Flux 0 or π in the spinless t–V model on a chain with four-rings and three sites per cell

Spinless fermions move on an infinite one-dimensional lattice with sites A, B and C in each cell. Each cell's bonds, with the far end's cell offset in brackets, are of three types:
  α: A–B, A–C
  β: A–A(1)
  γ: B–C(1)
Coordination numbers are 4 for A, and 2 for B and C.

  H = Σ_bonds [−t T_ij + V n_i n_j],

with T_ij = c†_i c_j + h.c. and n_i = c†_i c_i. Here t = 1 and V = 1. In a second model t has the opposite sign on A–C, in every cell. Which has the lower ground-state energy per site e, at n = 1/6, 1/3, 1/2, 2/3 and 5/6 fermions per site?

Bounds are rounded outwards (lower ones down, upper ones up). Gaps come from the printed numbers.

Only the product of signs around a ring matters. The mean diagonal element of the k-th power of the matrix −t_ij sums closed walks of k steps. For k = 2 to 6 it is 8/3, 0, 16, 0 and 344/3 in the first model, and 8/3, 0, 32/3, 0 and 152/3 in the second, so rings of four sites tell them apart.

Lower bounds come from Anderson's argument. In a symmetry-averaged state equivalent terms have equal means, so one cell of H − μ Σ n_i has the same mean as any cluster operator h with the same total coefficient for each type of term. That mean is at least the lowest level of h over all particle numbers. The equivalent sites are B ~ C. In the second model the symmetries may change signs of c, so within a type a hopping on a reversed bond counts with a minus sign. The coefficients are optimized on the sites A0 B0 A1 B1 C1 A2, and then on A0 B0 A1 B1 C1 A2 B2 C2 A3 B3 C3 A4 C4, in 2 s a point. Sites are named by position, so B1 is site B of cell 1. Upper bounds are from matrix-product states of bond dimension up to 56. The gap between the two is given relative to the energy that the upper bound gains over uncorrelated sites, filled at random.

For the first model at n = 1/2, with sites numbered from 1 as listed, the coefficients on six sites, at μ = 1.24, round to
  h = −0.8 T_12 − 0.32 T_34 − 0.88 T_35 − 0.76 T_13 − 0.24 T_36 − T_25 + 0.47 n_1 n_2 − 0.05 n_3 n_4 + 1.58 n_3 n_5 + 0.91 n_1 n_3 + 0.09 n_3 n_6 + n_2 n_5 − 0.41 n_1 − 0.82 n_3 − 0.01 n_6 − 0.99 n_2 − 0.01 n_4 − 1.48 n_5.
With 0, 1, 2, … fermions the lowest levels are about 0.00, −2.80, −3.330, −3.330, −3.332, −2.63, 0.28. The proved minimum gives e ≥ [−3.3324 + 1.24 × 1.5]/3 = −0.4908. A separate certificate, not shown, has less rounded coefficients, and its own minimum over all particle numbers gives −0.4903.

For the second, the coefficients on six sites, at μ = 1.41, round to
  h = −0.35 T_12 − 0.7 T_34 + 0.95 T_35 − 0.4 T_13 − 0.6 T_36 − T_25 + 0.42 n_1 n_2 + 0.3 n_3 n_4 + 1.28 n_3 n_5 + 0.61 n_1 n_3 + 0.39 n_3 n_6 + n_2 n_5 − 0.41 n_1 − 0.86 n_3 − 0.14 n_6 − 1.12 n_2 − 0.16 n_4 − 1.54 n_5.
The levels are about 0.00, −2.74, −3.899, −3.897, −3.896, −2.92, −0.23. The proved minimum gives e ≥ [−3.8994 + 1.41 × 1.5]/3 = −0.5948. A separate certificate with less rounded coefficients gives −0.5944.

The table's other lower bounds, including all those on 13 sites, come from separate certificates that are not shown. Unless stated otherwise, what follows uses the better lower bound in each row.
n | model | lower bound, 6 sites | lower bound, 13 sites | upper bound | uncorrelated sites | gap
1/6 | first | −0.4583 | −0.4145 | −0.4039 | 0.0370 | 2.4%
1/6 | second | −0.3767 | −0.3502 | −0.3413 | 0.0370 | 2.4%
1/3 | first | −0.5941 | −0.5698 | −0.5669 | 0.1481 | 0.41%
1/3 | second | −0.5753 | −0.5562 | −0.5517 | 0.1481 | 0.64%
1/2 | first | −0.4903 | −0.4496 | −0.4450 | 0.3333 | 0.59%
1/2 | second | −0.5944 | −0.5646 | −0.5508 | 0.3333 | 1.6%
2/3 | first | −0.1797 | −0.1479 | −0.1429 | 0.5926 | 0.68%
2/3 | second | −0.2077 | −0.1959 | −0.1924 | 0.5926 | 0.45%
5/6 | first | 0.3315 | 0.3632 | 0.3764 | 0.9259 | 2.4%
5/6 | second | 0.3687 | 0.3922 | 0.4051 | 0.9259 | 2.5%

The second energy minus the first lies, at
  n = 1/6: between −0.3502 + 0.4039 = 0.0537 and −0.3413 + 0.4145 = 0.0732, so the first model is lower.
  n = 1/3: between −0.5562 + 0.5669 = 0.0107 and −0.5517 + 0.5698 = 0.0181, so the first model is lower.
  n = 1/2: between −0.5646 + 0.4450 = −0.1196 and −0.5508 + 0.4496 = −0.1012, so the second model is lower.
  n = 2/3: between −0.1959 + 0.1429 = −0.053 and −0.1924 + 0.1479 = −0.0445, so the second model is lower.
  n = 5/6: between 0.3922 − 0.3764 = 0.0158 and 0.4051 − 0.3632 = 0.0419, so the first model is lower.
The 6-site bounds already decide n = 1/6, 1/2 and 2/3. By continuity the two energies cross between n = 1/3 and 1/2, and between n = 2/3 and 5/6.